A moment hierarchy for spins 1 on a truncated cuboctahedron

All 48 sites have spin s = 1. H = Σ J Sᵢ·Sⱼ over 72 bonds:
J = 1 on the path 1–2–…–48, 1–8, 1–10, 2–43, 3–44, 4–7, 5–24, 6–21, 9–14, 11–38, 12–37, 13–16, 15–20, 17–32, 18–31, 19–22, 23–26, 25–46, 27–30, 28–47, 29–34, 33–36, 35–40, 39–42, 41–48, 45–48
It has 8.0×10²² states and 48 site symmetries. Enclose its ground-state energy E₀.

Bounds are rounded outwards (lower ones down, upper ones up). Gaps and percentages come from the printed bounds.

Luttinger–Tisza. The matrix J has det(x − J) = x⁴(x + 3)(x + 2)²(x + 1)⁴(x − 1)⁴(x − 2)²(x − 3)(x² + 2x − 2)³(x² − 2x − 2)³(x³ − x² − 4x + 2)³(x³ + x² − 4x − 2)³. Its lowest eigenvalue is −3, so J + μ ⪰ 0 for μ = 3. Then H + ½Σ μSᵢ² is a sum of squares, and E₀ ≥ −½Σ μ s(s+1) = −½(48×3×2) ≥ −144.000. With s² instead, unentangled states have ⟨H⟩ ≥ −72.000.

Or split H into solvable pieces and their symmetry images, and add up the minima. S(A) sums the spins on the sites A:
  0.5 S₁·S(2,8,10) ≥ −0.5×1×(3 + 1) = −2 [48 images]
Pairs in several pieces get their full J: 2×0.5 = 1 on 1–2, 1–8, 1–10 (and pairs equivalent by symmetry). So E₀ ≥ −48×2 = −96. Luttinger–Tisza's optimum would make 0.5 S₁·S(2,8,10) ≈ −3.0, below its minimum.

Singlets on 1–8, 2–43, 3–44, 4–7, 5–24, 6–21, 9–14, 10–11, 12–37, 13–16, 15–20, 17–32, 18–31, 19–22, 23–26, 25–46, 27–30, 28–47, 29–34, 33–36, 35–40, 38–39, 41–42, 45–48 give E₀ ≤ −24×2 = −48.

Matrix-product states of spin 0 keeping 10, 30, 100 and 300 multiplets (220 s) certify E₀ ≤ −84.726, −87.338, −88.478 and −88.805. From below, minimize ⟨H⟩ over moments that obey ⟨O†O⟩ ≥ 0 for O in a growing span of operators, and two commutator conditions that any ground state meets. Quadratics are Sᵢ·Sⱼ, Sᵢ×Sⱼ and the symmetric traceless tensors SᵢᵃSⱼᵇ (also with i = j). Gaps are relative to the best trial energy, −88.805:
  the identity and the 48 spins, which is Luttinger–Tisza with the best μ (33 moments, <0.1 s): E₀ ≥ −144.000, gap 62%
  + quadratics on the 72 bonds (342 moments, 0.5 s): E₀ ≥ −91.724, gap 3.3%
  + quadratics on 192 pairs within distance 2 (1407 moments, 8 s): E₀ ≥ −90.854, gap 2.3%
  + ⟨[H, Sᵢ·Sⱼ×Sₖ]⟩ = 0 on connected sites (1407 moments, 7 s): no gain at this precision
  + ⟨[O†, [H, O]]⟩ ≥ 0 on bonds (1407 moments, 8 s): no gain at this precision
So −1.8928 ≤ E₀/48 ≤ −1.8501. Entanglement gains at least −72 + 88.805 = 16.805, and the enclosure's width, 2.049, is 12% of that.

The quadratics gain 53.146 in reaching −90.854. That bound falls to −94.957 (8% of the gain lost) without Sᵢ·Sⱼ, falls to −114.439 (44% of the gain lost) without Sᵢ×Sⱼ and barely changes without the tensors.

Uncertified mean ⟨Sᵢ·Sⱼ⟩ in the last relaxation (trial state in brackets), for 336 of the 1128 pairs:
  distance 1: −1.239 (−1.188) on 24 pairs like 1–2, −1.276 (−1.262) on 24 pairs like 1–8, −1.271 (−1.250) on 24 pairs like 1–10
  distance 2: 0.826 (0.822) on 48 pairs like 1–3, 0.920 (0.922) on 24 pairs like 1–9, 0.814 (0.802) on 48 pairs like 1–11
  distance 3: −0.803 (−0.786) on 24 pairs like 1–4
  distance 4: 0.776 (0.710) on 48 pairs like 1–5
  distance 5: −0.745 (−0.683) on 24 pairs like 1–16
  distance 6: 0.714 (0.647) on 48 pairs like 1–17
The pieces' gap of 8.1% arises as the trial state's unrounded correlations give 0.5 S₁·S(2,8,10) ≈ −1.85 against −2.

With ⟨H⟩ at most the trial energy, quadratics and commutators certify that in any ground state ⟨Sᵢ·Sⱼ⟩, averaged over the 24 pairs like 1–2, is in [−1.399, −0.955], out of [−2, 1]. Likewise S(S+1) ≤ 48.7, so the total spin is at most 6. As no loop is frustrated, Lieb–Mattis does better, and gives exactly 0.